One biased qubit and two modes with tilted and quadrature coupling

With Pauli matrices X, Y, Z and untruncated oscillators a and b, in units of a's quantum,
H = 0.5X + a†a + 0.5b†b + (0.4X + 0.2Z)(a + a†) + [iYb† + h.c.].
Bound the ground energy E from below, by sums of squares and by constraints on the ground state's moments.

Bounds are rounded outwards (lower ones down, upper ones up). Gaps and percentages come from the printed numbers, unless stated otherwise.

H is real. A Ritz state with up to 20 quanta gives E ≤ −2.06077, which is S ≈ 1.56 below the uncoupled level at −0.500. Dropping the squares A†A with A = 0.4X + 0.2Z + a and 0.5A†A with A = 2iY + b leaves −2.2 + 0.5X, so E ≥ −2.7000, a gap of 0.41 S.

Any other squares A†A may be dropped too, if what remains acts on the qubit alone. Letting A combine a, a†, b, b† and qubit operators of the same symmetry gives −2.3228, closing 59% of that gap. Further terms in A, the best pair first, with the runners-up in brackets:
Za and Za†: −2.1855, 80% closed (in their place, the pair with Zb would reach about −2.1988 and that with Xb −2.2287).
Xb and Xb†: −2.1076, 93% closed (in their place, the pair with iYb would reach about −2.1655 and that with Xa −2.1659).
Xa and Xa†: −2.0964, 94% closed (in their place, the pair with iYa would reach about −2.0968 and that with iYb −2.0974).

Pruned and rounded, such a certificate is H = R + Σ Qᵢⱼvᵢ†vⱼ, with Q positive semidefinite and given by its lower triangle:
v = (iY, Z, b, b†, Xa, Xa†, Za, Za†, Xb, Xb†),
Q = [1.998; 0.263, 0.084; 0.877, 0.139, 0.41; −0.099, 0.009, −0.024, 0.023; −0.114, −0.015, −0.001, 0.041, 0.231; −0.086, −0.015, −0.041, 0.001, −0.002, 0.006; 0.23, −0.02, 0.008, −0.076, −0.244, −0.004, 0.746; 0.17, 0.02, 0.076, −0.008, −0.004, −0.007, 0.002, 0.017; 0.073, −0.035, 0.013, −0.024, 0.001, 0.001, 0.008, 0.01, 0.052; 0.075, −0.011, 0.024, −0.013, −0.001, −0.001, 0.01, 0.008, 0.024, 0.015].
Expanding reproduces H's terms with oscillators, for example:
Xa: 0.23 + 0.17 = 0.4
Za: 0.114 + 0.086 = 0.2
iYb: −0.877 − 0.099 − 0.035 + 0.011 = −1
a†a: 0.231 + 0.006 + 0.746 + 0.017 = 1
b†b: 0.41 + 0.023 + 0.052 + 0.015 = 0.5
a: −0.02 + 0.02 = 0
iYa: −0.015 + 0.015 = 0
Zb: −0.073 − 0.075 + 0.139 + 0.009 = 0
a²: −0.002 + 0.002 = 0
ab: −0.001 + 0.001 = 0
What remains is R = −2.143, so E ≥ −2.143. This short version closes 87% of the first gap.

Allowing every A that is linear in the oscillators is the same as minimizing ⟨H⟩ over moments of degree 2 with all ⟨A†A⟩ ≥ 0, and gives −2.0961. An eigenstate also has ⟨[H, O]⟩ = 0, which that optimum violates. Of the most violated cases, these four gain most, with shares from unrounded bounds:
[H, iYb] = 1 − 0.5iYb − Zb + 0.4(Xab + Xa†b) − 0.8(Zab + Za†b) has the mean −0.14. Imposed alone, it closes 62% of what is left.
[H, Zb] = −X − iYb − 0.5Zb − 0.8i(Yab + Ya†b) + 2(Xb² − Xb†b) has the mean 0.10. Imposed alone, it closes under 1% of what is left.
[H, iYa] = 0.2X − 0.4Z − iYa − Za + 0.4(Xa² + Xa†a) − 0.8(Za² + Za†a) has the mean 0.0037. Imposed alone, it closes under 1% of what is left.
[H, Xa] = −0.4 + 0.2iY − Xa + 0.4i(Ya² + Ya†a) − 2(Zab − Zb†a) has the mean 0.0053. Imposed alone, it closes under 1% of what is left.
A ground state has ⟨O†[H, O]⟩ ≥ 0 as well, since O cannot lower its energy. The cases that limit the fourth moments are
O = a²: ⟨0.8Xa†²a + 0.4Za†²a + 2a†²a²⟩ ≤ 0.
O = ab: ⟨iYa†b†a + 0.4Xa†b†b + 0.2Za†b†b + 1.5a†b†ab⟩ ≤ 0.
O = b²: ⟨2iYb†²b + b†²b²⟩ ≤ 0.

In the table O runs over the products whose commutator fits the degree, and ⟨Oᵢ†[H, Oⱼ]⟩ is a positive matrix.
constraints | moments | lower bound | gap/S | time
degree 2: squares | 32 | −2.0961 | 0.023 | 10 ms
and [H, O] | 32 | −2.0664 | 0.0036 | 20 ms
and O†[H, O] | 32 | −2.0663 | 0.0035 | 20 ms
degree 4: squares alone | 145 | −2.0961 | 0.023 | 80 ms
and O†[H, O] for O = a², ab, b² | 145 | −2.0665 | 0.0037 | 50 ms
and [H, O] | 145 | −2.0621 | 8.5e-4 | 70 ms
and O†[H, O] | 145 | −2.06095 | 1.2e-4 | 0.1 s
Squares of degree 4 alone gain nothing, as their quartic terms cannot cancel. The solver's residuals are bounded with the ground state's ‖aᵏψ‖ ≤ 0.6ᵏ and ‖bᵏψ‖ ≤ 2ᵏ, which follow from taking those powers for O. Maximizing ⟨H⟩ under the last row's constraints gives E ≤ −2.0595 with no trial state.

With ⟨H⟩ held below the Ritz bound, the sixth row encloses these moments of the equal mixture of ground states:
moment | first row's optimum (uncertified) | proved
⟨X⟩ | −0.200 | [−0.156, −0.145]
⟨Xa⟩ | −0.073 | [−0.060, −0.057]
⟨Za⟩ | −0.030 | [−0.027, −0.024]
⟨iYb⟩ | 1.904 | [1.90, 1.94]
⟨a²⟩ | 0.035 | [0.027, 0.030]
⟨a†a⟩ | 0.015 | [0.007, 0.010]
⟨b†b⟩ | 3.733 | [3.76, 3.87]